Free energy of a sixteen-vertex model on the square lattice

Each edge of the infinite square lattice is empty (0) or carries a bond (1). A vertex has Boltzmann weight 1 with two bonds in line; 2 with two bonds at a right angle; 3 with four bonds; and is otherwise forbidden. Bound κ = lim Z^(1/N), where Z sums these weights on a rectangle of N vertices, with the outgoing edges free. The free energy per vertex is −kT ln κ.

Bounds are rounded outwards (lower ones down, upper ones up), and the gaps between them come from the printed numbers.

Let λₙ and μₙ be the growth factors of Z per row on an open strip and on a cylinder, with rows of n vertices. Building Z column by column instead uses a matrix S that is symmetric, because the weights are mirror symmetric. Rayleigh's principle for S, with half of a strip as trial vector, gives κ^(n−m) ≥ λₙ/λₘ for even m < n, and tr Sⁿ gives κⁿ ≤ μₙ for even n (Calkin–Wilf).

Each growth factor is the top eigenvalue of a transfer matrix T, in which a row stands for the n edges that lead to the next. Rows equivalent under spatial symmetry form one class. Entry (i, j) sums the weights of all rows of class j that can follow one of class i. Rows that are forbidden, or that nothing can follow, are left out.

With no vertices a row is one free edge, so λ₀ = 2.
Strip of 1, on 0, 1: T = [1 4; 4 4], so λ₁ = (5 + √73)/2 ≈ 6.7720.
Strip of 2, on 00, 01, 11: T = [1 4 8; 2 11 8; 8 16 10] has the characteristic factor x³ − 22x² − 69x + 290, so λ₂ ≈ 24.345.
Cylinder of 2, joined both ways round, on 00, 01, 11: T = [1 0 8; 0 11 0; 8 0 10] has the characteristic factor x² − 11x − 54, so μ₂ = (11 + √337)/2 ≈ 14.679.
Strip of 3, on 000, 001, 010, 011, 101, 111: T = [1 4 0 8 4 16; 2 7 4 18 6 16; 0 8 3 12 16 16; 4 18 6 25 16 20; 4 12 16 32 9 12; 16 32 16 40 12 28] maps (17, 24, 25, 38, 34, 57) to (1465, 2102, 2179, 3284, 2962, 4964), so 1465/17 ≤ λ₃ ≤ 2102/24. Numerically, λ₃ ≈ 86.925.
Cylinder of 3, on 000, 001, 011, 111: T = [1 0 12 0; 0 11 0 16; 4 0 41 0; 0 48 0 28] has the characteristic factor x² − 39x − 460, so μ₃ = (39 + √3361)/2 ≈ 48.487.
Strip of 4, on 0000, 0001, 0010, 0011, 0101, 0110, 0111, 1001, 1011, 1111: T = [1 4 0 8 0 4 16 4 16 32; 2 7 4 10 8 8 44 6 16 32; 0 4 7 14 14 0 16 8 44 32; 4 10 14 41 24 4 34 4 50 40; 0 8 14 24 41 12 38 12 50 24; 4 16 0 8 24 9 36 32 64 40; 8 44 16 34 38 18 67 32 64 56; 4 12 16 8 24 32 64 9 12 40; 8 16 44 50 50 32 64 6 67 24; 32 64 64 80 48 40 112 40 48 82] maps (7, 10, 10, 15, 14, 16, 24, 15, 21, 36) to (2163, 3148, 3096, 4649, 4352, 4916, 7434, 4639, 6515, 11264), so 4916/16 ≤ λ₄ ≤ 3148/10. Numerically, λ₄ ≈ 310.78.
Cylinder of 4, on 0000, 0001, 0011, 0101, 0111, 1111: T = [1 0 16 0 0 32; 0 11 0 0 60 0; 4 0 49 24 0 40; 0 0 48 41 0 24; 0 60 0 0 131 0; 32 0 160 48 0 82] has the characteristic factor x⁴ − 173x³ − 231x² + 122641x + 6274, so μ₄ ≈ 170.12.

Each eigenvalue lies between a Rayleigh quotient and the largest ratio (Tv)ᵢ/vᵢ of a positive vector (Collatz–Wielandt), and what follows uses those enclosures unrounded, or the exact values. The table skips some odd n, takes the best m, and gives the least gap so far in ln κ over the estimated entropy, Δ ≈ 0.47 per vertex.
n | m | κ ≥ | κ ≤ | gap/Δ | time
1 | 0 | 3.3860 | – | – | <0.01 s
2 | 0 | 3.4889 | 3.8313 | 20% | <0.01 s
3 | 2 | 3.5705 | – | 15% | <0.01 s
4 | 2 | 3.5729 | 3.6116 | 2.3% | <0.01 s
5 | 4 | 3.5750 | – | 2.2% | <0.01 s
6 | 4 | 3.5751 | 3.5857 | 0.63% | <0.01 s
8 | 6 | 3.5753 | 3.5790 | 0.22% | <0.01 s
10 | 8 | 3.5753 | 3.5768 | 0.089% | 0.01 s
12 | 10 | 3.57536 | 3.57597 | 0.036% | 0.03 s
14 | 12 | 3.57536 | 3.57563 | 0.016% | 0.1 s
16 | 14 | 3.57536 | 3.57549 | 0.0077% | 0.9 s

Parity matters here: λ₂/λ₁ = 3.595 exceeds κ. The trial vector may also weight the states 0, 1 along each side of the strip: (2, 3) lifts √(λ₂/λ₀) from 3.4889 to 3.5715, and (3, 5) lifts √(λ₄/λ₂) from 3.57291 to 3.57512.

Altogether 1.274065 ≤ ln κ ≤ 1.274103. With all weights raised to the powers 1 ∓ 0.02, μ₁₆ gives κ ≤ 3.51917 and κ ≤ 3.63312. As ln κ is convex in that power, chords to κ ≥ 3.57536 bound its slope, the mean log weight per vertex: 0.7920 ≤ ⟨ln w⟩ ≤ 0.8013. So the entropy has 0.4727 ≤ ln κ − ⟨ln w⟩ ≤ 0.4822.